Cutting a C₂₁H₁₅ radical with four hexagons into fragments: lower bounds in the Hubbard model

The molecule is C₂₁H₁₅, with the SMILES [CH2]C=C1C=CC2=CC3=C4C(=CC(C=C)=C3)C=CC=C4C2=C1. Its 21 carbons, numbered in that order, have one π orbital each, and the 24 bonds are 1–2–…–14, 16–17–18–19–20–21, 3–21, 6–20, 8–15, 9–19, 10–16 and 12–15. The Hamiltonian is H = −t Σ hᵢⱼ + U Σ nᵢ↑nᵢ↓, where hᵢⱼ = Σσ (c†ᵢσ cⱼσ + h.c.) hops along a bond. Here t = 1 and U = 4, so energies are in units of t.

We bound E₀, the lowest energy of this finite lattice model with 21 π electrons, using interacting pieces of at most six atoms.

Bounds are rounded outwards (lower ones down, upper ones up, after a tiny safety margin that can shift even round values), unless marked “about”. Gaps and percentages come from the printed numbers.

From above, the best determinant found gives −11.038 and a matrix-product state of bond dimension 300 gives E₀ ≤ −13.377, with a hopping energy of −22.8. For a lower bound, put xᵢ = nᵢ − 1 and qᵢ = xᵢ²/2. Since Σxᵢ = 0, the on-site terms equal 4Σqᵢ. If H is cut into pieces, E₀ is at least the sum of their lowest eigenvalues, each taken over all electron numbers N and spins S (Anderson's bound).

Start with the bonds. Each term is shared equally among those of the 24 pieces that contain it. Like pieces share a row.

piece | how many | N, S | energy ≥
−h₁₂ + 4q₁ + 2q₂ | 2 | 2, 0 | −1.0001
−h₂₃ + 2q₂ + (4/3)q₃ | 14 | 2, 0 | −1.3334
−h₄₅ + 2(q₄ + q₅) | 3 | 2, 0 | −1.2361
−h₆,₂₀ + (4/3)(q₆ + q₂₀) | 5 | 2, 0 | −1.4416

So E₀ ≥ −2×1.0001 − 14×1.3334 − 3×1.2361 − 5×1.4416 = −31.5841. The pieces' ground states disagree: ⟨q₂⟩ is 0.100 in {1, 2} but 0.154 in {2, 3} (the trial state has 0.098). Moving a little of a term to the piece where it contributes the higher energy raises the sum.

The next table tunes the shares, then adds a free-electron piece that spans the whole graph (its minimum is −Σ|one-electron levels|), and then lets overlapping pieces trade terms Sᵢ·Sⱼ, xᵢxⱼ and longer hops that cancel in the sum. A piece that lies inside a larger one is dropped. A linking piece is a bond that those rings miss, with its neighbours if that makes at most six.

pieces | how many | atoms in each | equal | tuned | free piece | trades | gap/hopping energy | seconds
bonds | 24 | 2 | −31.59 | −31.40 | −23.35 | −23.35 | 44% | 2.2
stars (an atom and its neighbours) | 19 | 3–4 | −18.73 | −16.17 | −16.17 | −16.00 | 12% | 3.7
connected triples | 35 | 3 | −21.02 | −18.97 | −18.44 | −18.39 | 22% | 6.4
hexagons with linking pieces | 6 | 5–6 | −17.29 | −16.68 | −16.52 | −16.39 | 13% | 8.4
connected sets of four | 59 | 4 | −20.63 | −15.98 | −15.98 | −15.45 | 9.1% | 53
bonds with all their neighbours | 22 | 4–6 | −18.35 | −15.39 | −15.39 | −14.82 | 6.3% | 44

For the bonds with all their neighbours, the three steps remove 60%, 0% and 11% of the equal shares' gap. The stars end above the hexagons with linking pieces, although the latter have up to six atoms. Without the free piece, the tuned bonds do worse than simply dropping U, which gives about −28.45.

Here is a whole certificate on the stars, with the shares from the column “tuned” rounded. A piece's slack is its mean in the trial state less its bound.

piece | copies | N, S | energy ≥ | slack
−h₁₂ − 0.5h₂₃ + 4(q₁ + q₂) − 0.1q₃ | 1 | 2, 0 or 4, 0 | −0.998 | 0.022
−0.5h₂₃ − 0.6h₃₄ − 0.8h₃,₂₁ + 4.2q₃ + 0.1q₄ + q₂₁ | 1 | 4, 1 | −1.275 | 0.223
−0.4h₃₄ − 0.5h₄₅ − 0.1q₃ + 3.2q₄ + 0.8q₅ | 1 | 3, 1/2 | −0.618 | 0.108
−0.2h₃,₂₁ − 0.3h₂₀,₂₁ + 0.1q₂₀ + 1.9q₂₁ | 1 | 3, 1/2 | −0.374 | 0.098
−0.5h₄₅ − 0.4h₅₆ + 0.7q₄ + 3q₅ − 0.1q₆ | 1 | 3, 1/2 | −0.651 | 0.117
−0.6h₅₆ − 0.8h₆₇ − 0.5h₆,₂₀ + 0.2q₅ + 4q₆ + 1.5q₇ − 0.1q₂₀ | 1 | 3, 1/2 or 5, 1/2 | −1.258 | 0.248
−0.2h₆₇ − 0.1h₇₈ + 0.1q₆ + 1.3q₇ | 1 | 3, 1/2 | −0.215 | 0.087
−0.5(h₆,₂₀ + h₁₉,₂₀) − 0.7h₂₀,₂₁ + 4.1q₂₀ + 1.1q₂₁ | 1 | tie, 3 to 5 electrons | −1.077 | 0.230
−0.9(h₇₈ + h₈,₁₅) − 0.6h₈₉ + 1.2q₇ + 4q₈ − 0.1q₉ + 1.3q₁₅ | 1 | 4, 1 | −1.694 | 0.304
−0.4(h₈₉ + h₉,₁₀) − 0.5h₉,₁₉ + 4q₉ | 1 | tie, 2 to 6 electrons | −0.812 | 0.198
−0.1h₈,₁₅ − 0.2h₁₂,₁₅ + 0.1q₁₂ + 1.4q₁₅ | 1 | 3, 1/2 | −0.206 | 0.076
−0.6h₉,₁₀ − 0.8h₁₀,₁₁ − 0.7h₁₀,₁₆ − 0.1q₉ + 4.1q₁₀ + 1.4q₁₁ + 0.5q₁₆ | 1 | 4, 1 | −1.415 | 0.261
−0.5(h₉,₁₉ + h₁₉,₂₀) − 0.7h₁₈,₁₉ + 0.2q₉ + 0.7q₁₈ + 4.1q₁₉ − 0.1q₂₀ | 1 | 3, 1/2 or 5, 1/2 | −1.115 | 0.231
−0.2(h₁₀,₁₁ + h₁₁,₁₂) + 1.4q₁₁ + 0.1q₁₂ | 1 | 3, 1/2 | −0.302 | 0.081
−0.3h₁₀,₁₆ − 0.4h₁₆,₁₇ − 0.1q₁₀ + 2.6q₁₆ + 0.3q₁₇ | 1 | 2, 0 or 4, 0 | −0.524 | 0.119
−0.8(h₁₁,₁₂ + h₁₂,₁₅) − 0.5h₁₂,₁₃ + 1.2q₁₁ + 3.9q₁₂ − 0.1q₁₃ + 1.3q₁₅ | 1 | 4, 1 | −1.400 | 0.235
−0.5h₁₂,₁₃ − h₁₃,₁₄ − 0.1q₁₂ + 4.1q₁₃ + 4q₁₄ | 1 | 2, 0 or 4, 0 | −0.989 | 0.020
−0.6(h₁₆,₁₇ + h₁₇,₁₈) + 0.9q₁₆ + 3.4q₁₇ + 0.4q₁₈ | 1 | 3, 1/2 | −0.887 | 0.142
−0.4h₁₇,₁₈ − 0.3h₁₈,₁₉ + 0.3q₁₇ + 2.9q₁₈ − 0.1q₁₉ | 1 | 2, 0 or 4, 0 | −0.494 | 0.125

So E₀ ≥ −0.998 − 1.275 − 0.618 − 0.374 − 0.651 − 1.258 − 0.215 − 1.077 − 1.694 − 0.812 − 0.206 − 1.415 − 1.115 − 0.302 − 0.524 − 1.400 − 0.989 − 0.887 − 0.494 = −16.304. The slacks add up to 2.925, which is this certificate's gap up to rounding, and 10% of that lies in the piece on {7, 8, 9, 15}. The best entry in the table of all the cuts gives −14.82 ≤ E₀ ≤ −13.377.